Band bottom of a hexagonal array of quantum dots with space group P3̄m1

A particle in the infinite continuum has H = −∇²/(4π²) + V. The cell is spanned by two unit vectors 120° apart and a perpendicular one of length 1.6. With centres in fractional coordinates, V = −0.8 in balls of radius 0.29 centred at (1/3, 2/3, 0.3) and (2/3, 1/3, 0.7); and V = 0 elsewhere. Bound its least energy E₀.

Bounds are rounded outwards (lower ones down, upper ones up), and each term in a sum's upper bound is rounded up. Percentage widths come from the printed numbers.

The balls fill f = 2×(4π/3)×0.29³/(1.6×√3/2) ≈ 0.147456 of the cell. So ⟨V⟩ ≈ −0.117965, its variance is σ² ≈ 0.080456, and −0.8 ≤ E₀ ≤ −0.1179. Wave vectors are listed in the reciprocal basis, so exp(2πi G·r) is periodic for integers G = (h, j, l), and |G|² = (4/3)[h² + hj + j² + (75/256)l²]. The ground state is periodic, and every wave but the constant has kinetic energy t = |G|² ≥ 0.390625. Temple's bound fails, since 0.390625 − 0.8 doesn't exceed ⟨V⟩. Capping all those t at 0.390625 lowers H to 0.390625 + V minus 0.390625 times the projector on the constant. So E is a lower bound if 0.390625 + V − E is positive, with harmonic mean at least 0.390625. At E = −0.5013 that mean is 1/(0.147456/0.091925 + 0.852544/0.891925) ≈ 0.39063.

The Fourier coefficients are V(G) = V f F S, where F = 3(sin x − x cos x)/x³ at x = 2π|G| × radius, and S is the mean of exp(−2πi G·r) over the centres. Let w sum |V(G)|² over a set of equivalent G, so that by Parseval the w total σ². Off the constant, H ≥ t − 0.8, so by the Schur complement any E below −0.409375 with Σ w/(t − 0.8 − E) ≤ ⟨V⟩ − E is a lower bound. Try E = −0.4175, with F and w calculated from unrounded values:

G | count | t | x | F | S | w | w/(t − 0.3825) ≤
(0, 0, 1) | 2 | 25/64 | 1.14 | 0.876 | −0.309 | 0.0020402 | 0.25111
(1, 0, 0) | 6 | 4/3 | 2.10 | 0.622 | −0.5 | 0.0080716 | 0.00849
(0, 0, 2) | 2 | 1.5625 | 2.28 | 0.569 | −0.809 | 0.0058900 | 0.00500
(1, 0, 1) | 6 | 331/192 | 2.39 | 0.533 | −0.669 | 0.010620 | 0.00792
(0, 1, 1) | 6 | 331/192 | 2.39 | 0.533 | 0.978 | 0.022694 | 0.01692
(1, 0, 2) | 6 | 139/48 | 3.10 | 0.316 | 0.914 | 0.0069527 | 0.00277
(0, 1, 2) | 6 | 139/48 | 3.10 | 0.316 | −0.105 | 9.102×10⁻⁵ | 0.00004
(0, 0, 3) | 2 | 225/64 | 3.42 | 0.227 | 0.809 | 0.0009382 | 0.00030

The remaining 0.02316, or 29% of σ², has t ≥ 4 and adds at most 0.00641. The total, 0.29896, is under ⟨V⟩ − E ≥ 0.29953, so E₀ ≥ −0.4175, which beats −0.5013.

In real space, cut out a ball of radius 0.43 around each dot, with a free (Neumann) wall, which can only lower the energy. These don't overlap, and H ≥ 0 between them. At E = −0.2864 the radial solution sin(qr)/r has q ≈ 4.5029, no node, and u′/u ≈ −2.226 at r = 0.29. The outer solution, with decay rate 3.363 and no slope at the wall, has the lower value −2.228 there. Joined, they make a positive u with Hu ≥ Eu, so E₀ ≥ −0.2864, which is better than −0.4175.

Now keep all waves below t = Λ, and write [g] for a function's matrix in them. Schur's bound subtracts ([V²] − [V]²)/(Λ − 0.8 − E) from [V]. Capping the kinetic energy at Λ replaces [V] by [1/(Λ + V − E)]⁻¹ − Λ + E, since a positive g is at least [1/g]⁻¹. Either way, E is a lower bound if t plus that matrix has no eigenvalue below E.

waves | Λ | Ritz (upper) | Schur | capped | width/(⟨V⟩ − E₀) | time
1 | 0.391 | −0.11 | −0.59 | −0.51 | 791% | 3 ms
23 | 2.90 | −0.159 | −0.184 | −0.179 | 40% | 4 ms
43 | 4.39 | −0.1666 | −0.1750 | −0.1741 | 15% | 5 ms
135 | 8.85 | −0.1674 | −0.1707 | −0.1706 | 6.3% | 23 ms
391 | 52/3 | −0.16838 | −0.16937 | −0.16935 | 1.9% | 0.2 s
989 | 31.1 | −0.16855 | −0.16896 | −0.16895 | 0.79% | 2.1 s

So −0.16895 ≤ E₀ ≤ −0.16855. The table's percentages take ⟨V⟩ − E₀ as 0.050585. From 135 waves on, the width falls about as Λ^−1.7. The Ritz state has kinetic energy 0.064, and 29% of its weight in the balls, which fill 15%.

Second-order perturbation theory has Σw/t ≈ 0.005223 + 0.006054 + 0.003770 + 0.006160 + 0.013164 + 0.002401 + 0.000031 + 0.000267, plus at most 0.00579. Its energy, in [−0.1609, −0.1550], is provably too high.

At other strengths:

V scaled by | ⟨V⟩ | capped, one wave | E₀ from 391 waves
−1 | 0.1180 | 0.0400 | [0.08740, 0.08788]
0.25 | −0.0295 | −0.0483 | [−0.03212, −0.03207]
1 | −0.1180 | −0.5013 | [−0.16935, −0.16838]
4 | −0.4719 | −2.8736 | [−1.602, −1.583]